Delsarte–Yudin and Cohn–Woo three-point bounds for 18 axes on ℝP³ with the image-screened repulsion 1/r − 1/√(r² + 0.16)

N = 18 undirected axes in ℝ⁴ act as classical particles. Two at an angle θ have the distance r = sin θ. (As unit quaternions they are orientations of a rigid body, and θ is half the rotation angle.) The energy E sums 1/r − 1/√(r² + 0.16) over all 153 pairs, and E₀ is its minimum.

Bounds are rounded outwards (lower ones down, upper ones up). The percentages that pairs and triples leave or close come from the printed bounds.

Write 1/r − 1/√(r² + 0.16) as f(t), with t = cos²θ. The zonal polynomials of ℝP³ are P₁ = (4t − 1)/3, P₂ = (16t² − 12t + 1)/5, P₃ = (64t³ − 80t² + 24t − 1)/7, P₄ = (256t⁴ − 448t³ + 240t² − 40t + 1)/9, … By the addition theorem, each structure factor S_k = 1 + (1/9) Σ_pairs P_k(t) is a sum of squares. For h = Σ c_k P_k,
E = 162 c₀ − 9 h(1) + Σ_pairs (f − h) + 9 Σ_(k≥1) c_k S_k,
so E₀ ≥ 162 c₀ − 9 h(1) if h ≤ f and c₁, c₂, … ≥ 0.

Where should h touch f? The uniform moments are ⟨t^j⟩ = 1/4, 1/8, 5/64, … If S₁ to S_m vanished, a particle's 17 partners would have Σ t^j = 18⟨t^j⟩ − 1 = 7/2, 5/4, 13/32, … up to j = m. Rule m, the Gauss or Radau quadrature for these sums, puts w partners at each root t of a polynomial. As f's derivatives are nonnegative, its Hermite interpolant there is an h ≤ f. Each has c_k ≥ 0, and proves E₀ ≥ 9 Σ w f. The last column is the rule's own 1 + Σ w P_(m+1)(t), which no real configuration can make negative. All entries are calculated from the unrounded t and w.
m | polynomial | t (w) | f(t) | lower bound | S_(m+1)
1 | 34t − 7 | 7/34 (17) | 0.09841 | 15.05 | −1.7
2 | t(14t − 5) | 0 (7.2), 5/14 (9.8) | 0.07152, 0.1312 | 16.204 | 0.37
At m = 3, 64t² − 18t − 1 has a root outside (0, 1). Rule 2 has S₄ = 3.0, S₅ = −0.46, S₆ = 1.1, S₇ = 1.3, S₈ = 1.3. Imposing S_k ≥ 0 up to k = 14 gives 16.2334.

For an explicit h of degree 2, round the nodes to 0, 0.35, 0.35 (doubled where h is tangent). Calculated unrounded and shown to 5 decimals, f's divided differences are
order 0: 0.07152, 0.12924, 0.12924
order 1: 0.16489, 0.26824
order 2: 0.29528
h = 0.07152 + 0.16489t + 0.29528t(t − 0.35)
= 0.07152 + 0.06155t + 0.29528t²
= 0.12382 + 0.21225 P₁ + 0.09228 P₂.
Here f − h = t(t − 0.35)² f⁽³⁾(ξ)/6 ≥ 0, h(1) = 0.42835 and E₀ ≥ 16.20.

Could real particles follow rule 2? Call its shells A, B. The polynomials ℓ_a = Σ ℓ_ak P_k that are 1 on shell a and 0 on the others are 0.3 − 2.1 P₁, 0.7 + 2.1 P₁. Sums of their products would be uniform averages, so a pair in shell c, at t, would carry 18 Σ ℓ_ak ℓ_bk P_k(t)/n_k − ℓ_a(1)δ_bc − ℓ_b(1)δ_ac triangles with the other sides a and b, where n_k = 1, 9 counts harmonics. The table uses the unrounded t and ℓ.
ab on c | Gram determinant (best signs) | count
AA on A | 1 | 2.28
AB on A | 0.643 | 3.92
BB on A | 0.286 | 5.88
AA on B | 0.643 | 2.88
AB on B | 0.286 | 4.32
BB on B | 0.355 | 4.48
The counts aren't all integers.

For three distinct particles x, y, z let u = x·y, v = x·z, p = y·z − uv and q = (1 − u²)(1 − v²). The zonal polynomials of the azimuths about x become Q₀ = 1, Q₁ = p, Q₂ = (3p² − q)/2, Q₃ = (5p³ − 3pq)/2, Q₄ = (35p⁴ − 30p²q + 3q²)/8, Q₅ = (63p⁵ − 70p³q + 15pq²)/8, … Averaged over triples, for i, j of the parity of k, M_k[i, j] = 16⟨u^i v^j Q_k⟩ + ⟨u^(i+j) (1 − u²)^k⟩ is positive semidefinite, by the same addition theorem, and the Gram determinant requires q ≥ p². A semidefinite program adds this up to total degree D, and interval arithmetic verifies its bound.
D | moments | nearest shells t (w) with w > 0.06, uncertified | lower bound | seconds
8 | 14 | 0.01 (7.6), 0.37 (9.4) | no gain | 0.3
12 | 33 | 0 (4.4), 0.03 (3.3), 0.37 (9.3) | 16.2388 | 0.3
16 | 63 | 6×10⁻⁵ (4.1), 0.04 (3.8), 0.19 (0.1), 0.37 (9) | 16.2637 | 0.7
20 | 107 | 7×10⁻⁵ (3.9), 0.03 (3.3), 0.09 (0.9), 0.37 (8.7), 0.42 (0.2) | 16.2671 | 8.5
24 | 168 | 0.0007 (4.2), 0.04 (3.4), 0.1 (0.6), 0.37 (8.9) | 16.2687 | 38

The best of 1000 numerical descents has, numerically, the same distances around every particle. Its pairs lie at t = 0 (×45), 0.025 (×18), 1/4 (×36), 0.395 (×36), 0.434 (×18), where f = 0.07152, 0.07412, 0.1064, 0.1424, 0.1556 (at the unrounded t). Its verified energy gives 16.2687 ≤ E₀ ≤ 16.3121. Random positions average 27.05, so the correlation energy (the amount that the upper bound saves) is 10.74. Pairs alone leave 0.73% of the correlation energy. Triples close 0% of that at D = 8, 6.9% at D = 12, 38.5% at D = 16, 42.8% at D = 20 and 44.9% at D = 24, leaving 0.40%.

At D = 16 the gain over pairs (uncertified) falls to 89% without q ≥ p², 27% without M₁, 38% without M₂, 15% without M₃, 64% without M₄ and 54% without M₅. It stays above 95% without M₀. These tests don't cover the other constraints. At D = 24, S₁ to S₆ are 0, 0.010, 0.51, 2.5, 0.25, 0.53 in the relaxed optimum (where 0 means under 10⁻⁴) and 0, 0.011, 0.58, 2.4, 0.059, 1.1 in the trial. On the trial, the certificate's slack comes from M₄ (37%), M₅ (22%), penalized triangles (17%), M₆ (11%) and smaller terms (13%). No pair's slack can exceed the gap, so interval bounds on it show that a ground state has every r ≥ 0.26.